Sums of squares for a spin-½ chain with XYY, YYX, YYZ, ZYY and X terms

Each site n ∈ ℤ has a spin ½, with Pauli matrices Xₙ, Yₙ, Zₙ, and

H = Σₙ [−XₙYₙ₊₁Yₙ₊₂ − YₙYₙ₊₁Xₙ₊₂ − 0.25 (YₙYₙ₊₁Zₙ₊₂ + ZₙYₙ₊₁Yₙ₊₂) − 0.5 Xₙ].

Bound the ground-state energy per site, e, by writing H as a constant plus squares.

Bounds are rounded outwards (lower ones down, upper ones up). Gaps come from the printed numbers.

Term by term, e ≥ −3. Anticommuting terms do better, with a term shared among its translates where that helps: (−0.5X₁Y₂Y₃ − (1/12)Z₁Y₂Y₃ − 0.5X₂Y₃Y₄ − (1/12)Z₂Y₃Y₄ − (1/12)Z₃Y₄Y₅ − 0.5X₃)² = 37/48 and (−(1/3)Y₁Y₂X₃ − (1/12)Y₁Y₂Z₃ − (1/3)Y₂Y₃X₄ − (1/12)Y₂Y₃Z₄ − (1/3)Y₃Y₄X₅ − (1/12)Y₃Y₄Z₅)² = 17/48, so e ≥ −√(37/48) − √(17/48) ≥ −1.474.

A square A†A has a nonnegative mean, and a Pauli string's lies in [−1, 1]. Write ≃ for equality once summed over translates.
A = 11 − 4X₃ − 4Y₁Y₂X₃ − 6Y₂Y₃X₄ − 2Y₂Y₃Z₄ − 6Y₃Y₄X₅ − 2Y₃Y₄Z₅ has A†A = 233 − 88X₃ + 32Y₁Y₂ − 88Y₁Y₂X₃ − 132Y₂Y₃X₄ − 44Y₂Y₃Z₄ − 132Y₃Y₄X₅ − 44Y₃Y₄Z₅ ≃ 233 − 88X₁ + 32Y₁Y₂ − 352Y₁Y₂X₃ − 88Y₁Y₂Z₃.
B = 12 − 5X₃ − 3Y₂Y₃ − 5X₁Y₂Y₃ − 6X₂Y₃Y₄ − 2Z₂Y₃Y₄ − 4X₃Y₄Y₅ − 2Z₃Y₄Y₅ has B†B = 263 + 30X₁ − 120X₃ − 72Y₂Y₃ + 40Y₄Y₅ − 120X₁Y₂Y₃ − 144X₂Y₃Y₄ − 48Z₂Y₃Y₄ − 96X₃Y₄Y₅ − 48Z₃Y₄Y₅ ≃ 263 − 90X₁ − 32Y₁Y₂ − 360X₁Y₂Y₃ − 96Z₁Y₂Y₃.
The summand of H is then ≃ 0.00284 A†A + 0.00278 B†B − 1.39286 + 0.00012 X₁ − 0.00192 Y₁Y₂ + 0.0008 X₁Y₂Y₃ − 0.00032 Y₁Y₂X₃ − 0.00008 Y₁Y₂Z₃ + 0.01688 Z₁Y₂Y₃, so e ≥ −1.41298, after subtracting the sizes of the leftover strings.

Matrix-product states of bond dimension χ give e ≤ −1.248 (χ = 2), −1.269 (χ = 4), −1.273 (χ = 8) and −1.274 (χ = 16 to 32). From its unrounded means, the best has ⟨A†A⟩ = 22.6 and ⟨B†B⟩ = 19.3. With their weights these contribute 0.064 + 0.054 = 0.118 to its excess of about 0.139 over −1.41298, and the leftover strings the rest. The best product state found has −1.092, which puts the correlation energy at about 0.182. Gaps to −1.274 below are fractions of that.

A semidefinite program finds the best squares built from all strings, of limited length, in a window of sites, with leftover terms of H bounded by their size:

most factors | most sites spanned | window | strings | e ≥ | gap | time
1 | 1 | 4 | 13 | −3 | 948% | 0.02 s
1 | 1 | 12 | 37 | −3 | 948% | 0.03 s
2 | 2 | 4 | 40 | −1.538 | 145% | 0.04 s
2 | 2 | 10 | 112 | −1.520 | 135% | 0.4 s
2 | 3 | 6 | 100 | −1.390 | 64% | 0.2 s
3 | 3 | 4 | 112 | −1.538 | 145% | 0.2 s
3 | 3 | 6 | 208 | −1.312 | 21% | 3 s
2 | 3 | 10 | 184 | −1.375 | 55% | 2 s

So −1.312 ≤ e ≤ −1.274. The lower bound comes from the row (3, 3, 6), by a separate certificate that is not printed. The row (2, 3, 6) falls from −1.390 to −1.508 when the squares may not use Yₙ anywhere, −1.432 without XₙYₙ₊₁, −1.432 without YₙXₙ₊₁, −1.422 without YₙXₙ₊₂, −1.422 without XₙYₙ₊₂, −1.422 without ZₙXₙ₊₁, −1.422 without XₙZₙ₊₁ and −1.393 without YₙZₙ₊₁. Other strings, which it uses no more than these, were not tested.

uncertified mean | best row's optimum | trial state
XₙYₙ₊₁Yₙ₊₂ | 0.509 | 0.459
YₙYₙ₊₁Xₙ₊₂ | 0.509 | 0.459
YₙYₙ₊₁Zₙ₊₂ | 0.109 | 0.100
ZₙYₙ₊₁Yₙ₊₂ | 0.109 | 0.100
Xₙ | 0.477 | 0.612
YₙYₙ₊₁ | 0.358 | 0.432